Bottom of the lowest band, from local energies, in a square lattice with plane group p4gm

A particle in the infinite continuum has H = −∇² + V, where

V = 1.5 C₁ − C₂
C₁ = sin 2x sin y − sin x sin 2y
C₂ = cos 3x cos y + cos x cos 3y

Lengths are in units of a/2π and energies of (2πħ/a)²/2m, for a square of side a. Reciprocal vectors G = (h, j) have integer entries, and |G|² = h² + j². Bound the least energy E₀, which is measured from V's mean.

Bounds are rounded outwards (lower ones down, upper ones up). Percentages come from the printed numbers.

Term by term V ≥ −(1.5×2 + 1×2) = −5, and subdividing the cell proves V ≥ v = −3.43. To improve on E₀ ≥ −3.43, write H = (∇ + ∇S)†·(∇ + ∇S) + ε, with S real and periodic. Here ε = V + ∇²S − |∇S|² is the local energy of exp(−S). The first term is nonnegative and annihilates exp(−S), so min ε ≤ E₀ ≤ max ε (Barta).

Build S from C₁ and C₂. Each symmetrized wave C below has −∇²C = tC, so its coefficient in ∇Cᵢ·∇Cⱼ is that in CᵢCⱼ times (tᵢ + tⱼ − t)/2.

wave | t | size at most
C₁ | 5 | 2
C₂ | 10 | 2
C₃ = cos x cos y | 2 | 1
C₄ = cos 2x + cos 2y | 4 | 2
C₅ = cos 2x cos 2y | 8 | 1
C₆ = sin 3x sin 2y − sin 2x sin 3y | 13 | 2
C₇ = cos 4x + cos 4y | 16 | 2
C₈ = sin 4x sin y − sin x sin 4y | 17 | 2
C₉ = cos 3x cos 3y | 18 | 1
C₁₀ = cos 4x cos 2y + cos 2x cos 4y | 20 | 2
C₁₁ = sin 4x sin 3y − sin 3x sin 4y | 25 | 2
C₁₂ = sin 5x sin 2y − sin 2x sin 5y | 29 | 2
C₁₃ = cos 4x cos 4y | 32 | 1
C₁₄ = cos 6x + cos 6y | 36 | 2
C₁₅ = cos 6x cos 2y + cos 2x cos 6y | 40 | 2

C₁² = 1/2 − (1/2) C₃ − (1/4) C₄ + (1/2) C₂ − (1/4) C₇ − (1/2) C₉ + (1/4) C₁₀, so |∇C₁|² = 5/2 − 2 C₃ − (3/4) C₄ + (3/4) C₇ + 2 C₉ − (5/4) C₁₀
C₁C₂ = (1/2) C₁ − (1/4) C₆ − (1/4) C₈ − (1/4) C₁₁ + (1/4) C₁₂, so ∇C₁·∇C₂ = (5/2) C₁ − (1/4) C₆ + (1/4) C₈ + (5/4) C₁₁ − (7/4) C₁₂
C₂² = 1/2 + (1/4) C₄ + (1/2) C₅ + (1/2) C₁₀ + (1/2) C₁₃ + (1/4) C₁₄ + (1/4) C₁₅, so |∇C₂|² = 5 + 2 C₄ + 3 C₅ − 3 C₁₃ − 2 C₁₄ − (5/2) C₁₅

For S = s₁C₁ + s₂C₂, ε has mean −2.5 s₁² − 5 s₂², and its terms include C₁ times 1.5 − 5 s₁ − 5 s₁s₂ and C₂ times −1 − 10 s₂.

The coefficients 0.3 and −0.1 would make ∇²S cancel V. Tuned for a term-by-term estimate, S = 0.32 C₁ − 0.1 C₂ gives
ε = −0.306 + 0.06 C₁ + 0.2048 C₃ + 0.0568 C₄ − 0.03 C₅ − 0.016 C₆ − 0.0768 C₇ + 0.016 C₈ − 0.2048 C₉ + 0.128 C₁₀ + 0.08 C₁₁ − 0.112 C₁₂ + 0.03 C₁₃ + 0.02 C₁₄ + 0.025 C₁₅.
The waves add up to at most 1.6508 in size, so E₀ ≥ −1.957.

Tuned for the true minimum, S = 0.28 C₁ − 0.069 C₂ gives
ε = −0.219805 + 0.1966 C₁ − 0.31 C₂ + 0.1568 C₃ + 0.049278 C₄ − 0.014283 C₅ − 0.00966 C₆ − 0.0588 C₇ + 0.00966 C₈ − 0.1568 C₉ + 0.098 C₁₀ + 0.0483 C₁₁ − 0.06762 C₁₂ + 0.014283 C₁₃ + 0.009522 C₁₄ + 0.0119025 C₁₅.
Subdivision proves −0.765 ≤ ε ≤ 0.63 everywhere.

Since min ε is concave in S, it can be maximized numerically, and then proved by subdivision. The listed waves join S in order of their terms' sizes in the last ε above. The shortfall is measured from the upper end of −0.32419 ≤ E₀ ≤ −0.32418, which Ritz's method and a Schur complement give in 461 fully symmetric functions (the ground state is positive, so it has that symmetry).

waves in S | rounded coefficients of C₁, C₂ | E₀ ≥ | relative shortfall | time
C₁ and C₂ | 0.28, −0.069 | −0.765 | 136% | 28 ms
+ C₃, C₁₀ | 0.31, −0.083 | −0.613 | 89% | 35 ms
+ C₇, C₉, C₁₂ | 0.32, −0.096 | −0.466 | 44% | 64 ms
+ C₄, C₅, C₆, C₈, C₁₁, C₁₃, C₁₄, C₁₅ | 0.32, −0.095 | −0.370 | 14% | 0.2 s
+ 15 more from the previous row's ε | 0.33, −0.096 | −0.3302 | 1.9% | 0.6 s

The dual of the first row minimizes the energy over densities subject only to the uncertainty relation ⟨−∇²⟩ ≥ (25/4) ⟨C₁⟩²/⟨5/2 − 2 C₃ − (3/4) C₄ + (3/4) C₇ + 2 C₉ − (5/4) C₁₀⟩ and those for other mixtures of C₁ and C₂. These means are uncertified:

mean of | relaxed density | ground state
C₁ | −0.76 | −0.37
C₂ | 0.23 | 0.15
−∇² | 0.61 | 0.37

Second-order perturbation theory gives −1.5²×(1/2)/5 − 1²×(1/2)/10 ≈ −0.2750, which is provably too high, by about 15% of |E₀|.